Half molecule, half atom: a lower bound for (d, d, μ⁻)

With rounded mass ratios and Coulomb forces alone, (d, d, μ⁻) has masses 18, 18 and 1 and charges 1, 1 and −1. In the 3D continuum (ħ = 1),
H = p₁²/36 + p₂²/36 + p₃²/2 + 1/r₁₂ − 1/r₁₃ − 1/r₂₃.
E is the bottom of the spectrum at zero total momentum, with no exchange symmetry imposed.

Final and intermediate bounds are rounded outwards (lower ones down, upper ones up), with their coefficients and those of P rounded in the safe direction. Gaps come from the printed bounds.

1. The split. H is the sum of a molecule with 1 and 2 fixed and an atom with 3 fixed, so E is at least the sum of their lowest energies:
H′ = p₃²/2 + 0.94(1/r₁₂ − 1/r₁₃ − 1/r₂₃),
H″ = p₁²/36 + p₂²/36 + 0.06/r₁₂ − 0.06/r₁₃ − 0.06/r₂₃.
By scaling, H′ is at least 0.94² times the least value of ε + 1/R, where ε is the lowest level of h = −∇²/2 − 1/r₁ − 1/r₂ with centres R apart.

2. The molecule at a few distances. Put ξ = (r₁ + r₂)/R, η = (r₂ − r₁)/R, x = η² and ψ = (ξ + c)^σ·e^(−pξ)P(x), with σ = 2R/(2p) − 1. Then hψ/ψ + 2p²/R² = (GP/P − f)/(2r₁r₂), where y = 1/(ξ + c),
f = σ[2pc + σ + 1 − 2(p(c² − 1) + cσ)y + (σ − 1)(c² − 1)y²] and GP = (1 − x)(p²P − 2P′ − 4xP″) + 4xP′.
By Barta's inequality, P > 0 and GP ≥ P·max f prove that h is at least −2p²/R². P comes from the power series, and a polynomial is nonnegative on [0, 1] if its coefficients' running sums are.
R = 1.5, p = 1.19: σ = 3/2.38 − 1 ≈ 0.26050, and c = 0.9 gives f ≤ 0.887 − 0.004y + 0.037y² ≤ 0.896 for 0 < y ≤ 1/1.9. P = 1 + 0.26x + 0.02x² has GP − 0.896P = 0.0001 + 0.039126x + 0.042216x² − 0.028322x³ ≥ 0. So R²ε ≥ −2.8322.
R = 3.6, p = 2.35: σ = 7.2/4.7 − 1 ≈ 0.53191, and c = 0.9 gives f ≤ 3.065 − 0.034y + 0.048y² ≤ 3.065 for 0 < y ≤ 1/1.9. P = 1 + 1.22x + 0.4x² has GP − 3.065P = 0.0175 − 0.00435x + 2.24555x² − 2.209x³ ≥ 0. So R²ε ≥ −11.045.
R = 7.8, p = 4.41: σ = 15.6/8.82 − 1 ≈ 0.76871, and c = 0.9 gives f ≤ 7.462 + 0.225y + 0.034y² ≤ 7.590 for 0 < y ≤ 1/1.9. P = 1 + 5.92x + 7.19x² + 3.79x³ + 1.15x⁴ has GP − 7.590P = 0.0181 − 0.008148x + 0.226987x² − 0.10964x³ + 22.728516x⁴ − 22.365315x⁵ ≥ 0. So R²ε ≥ −38.8962.

3. Between them. R²ε is concave, since in units of R the operator R²h is linear in R. So it lies above its chords, and for U = ε + 1/R:
R ≤ 0.73: the united atom gives R²ε ≥ −2R², and U ≥ −0.631.
0.73 to 1.5: R²ε ≥ 0.609 − 2.295R, so U ≥ 0.609/R² − 1.295/R ≥ −0.689, with the minimum at R ≈ 0.941.
1.5 to 3.6: R²ε ≥ 3.034 − 3.911R, so U ≥ 3.034/R² − 2.911/R ≥ −0.699, with the minimum at R ≈ 2.08.
3.6 to 7.8: R²ε ≥ 12.830 − 6.632R, so U ≥ 12.830/R² − 5.632/R ≥ −0.619, with the minimum at R ≈ 4.56.
R ≥ 7.8: ε rises with R (Lieb and Simon), so U ≥ −38.8962/7.8² ≥ −0.640.
So H′ ≥ −0.94²·0.699 ≥ −0.6177.

4. The atom. Without 0.06/r₁₂ the ground state is exp(−1.08r₁₃ − 1.08r₂₃), at −0.0324 − 0.0324 = −0.0648, and the next level is 0.0243 higher. The bare ground state has ⟨r₁₂⟩ = 35/(16·1.08) = 875/432, so by Cauchy–Schwarz 0.06/r₁₂ is at least 0.06/(875/432) times its projector. That lifts this one state and leaves the next level where it is.
H″ ≥ −0.0648 + min(0.06/(875/432), 0.0243) = −0.0405. Together, E ≥ −0.6177 − 0.0405 = −0.6582.

5. Bazley's bound on the whole of H. With p₃² dropped, the bare state exp(−18r₁₃ − 18r₂₃) has ⟨r₁₂⟩ = 35/288, and the same projection gives E ≥ −18 + min(1/(35/288), 27/4) = −11.25.

6. A trial state. Any state's mean energy bounds E from above. Put r₁₂ = x + y, r₁₃ = x + z, r₂₃ = y + z, with volume r₁₂r₁₃r₂₃ dx dy dz. For the weight exp(−αx − βy − γz), let Π = αβγ. In units of 1/Π³, the overlap (the integral of 1) is 2(α + β + γ)(αβ + αγ + βγ) − 4Π, and the integral of 1/r₁₂ is 2α²β² + (α + β + γ)Π. By parts, ψ = e^(−F) has ⟨p²⟩ = ⟨∇²F⟩/2. Between two exponentials with exponents a, b and a′, b′ at a particle, its p² gives (a + b)(a′ + b′) − (ab′ + a′b)(1 − cos θ), with θ the angle there, and the integral of 1 − cos θ₁ is 4α²(β + γ). Take ψ = φ + χ, with φ = exp(−r₁₂ − 9r₁₃ − 2r₂₃) and χ = exp(−r₁₂ − 2r₁₃ − 9r₂₃).
φ² has (α, β, γ) = (20, 6, 22), Π = 2640 and overlap 2·48·692 − 4·2640 = 55872. 1/r₁₂ gives 2·120² + 126720 = 155520, 1/r₁₃ gives 2·440² + 126720 = 513920 and 1/r₂₃ gives 2·132² + 126720 = 161568.
Then p₁² gives 155520 + 9·513920 = 4780800, p₂² gives 155520 + 2·161568 = 478656 and p₃² gives 9·513920 + 2·161568 = 4948416. The kinetic energy is (1/36)·4780800 + (1/36)·478656 + (1/2)·4948416 = 2620304 and the net attraction is −155520 + 513920 + 161568 = 519968.
φχ has (α, β, γ) = (13, 13, 22), Π = 3718 and overlap 2·48·741 − 4·3718 = 56264. 1/r₁₂ gives 2·169² + 178464 = 235586, 1/r₁₃ gives 2·286² + 178464 = 342056 and 1/r₂₃ gives 2·286² + 178464 = 342056. The three 1 − cos θ give 23660, 23660 and 50336.
Then p₁² gives 30·56264 − 11·23660 = 1427660, p₂² gives 30·56264 − 11·23660 = 1427660 and p₃² gives 121·56264 − 85·50336 = 2529384. The kinetic energy is (1/36)·1427660 + (1/36)·1427660 + (1/2)·2529384 = 12096058/9 and the net attraction is −235586 + 342056 + 342056 = 448526.
χ² mirrors φ², so φχ counts with the relative weight (120/169)³ ≈ 0.3580005. The sums are about 76014.5 for the norm, 3101460 for the kinetic energy and 680541 for the attraction.
Multiplying the exponents by λ gives ⟨H⟩ ≤ 40.801λ² − 8.9527λ. At λ ≈ 0.1097, E ≤ −8.9527²/(4·40.801) ≤ −0.4911.

Result: −0.6582 ≤ E ≤ −0.4911. Relative to the trial state's total binding, 0.4911, the gaps are 34.0% (molecule plus atom) and 2191% (Bazley). A large basis gives −0.5308 (uncertified), 0.1274 above the lower bound and 0.0397 below the upper.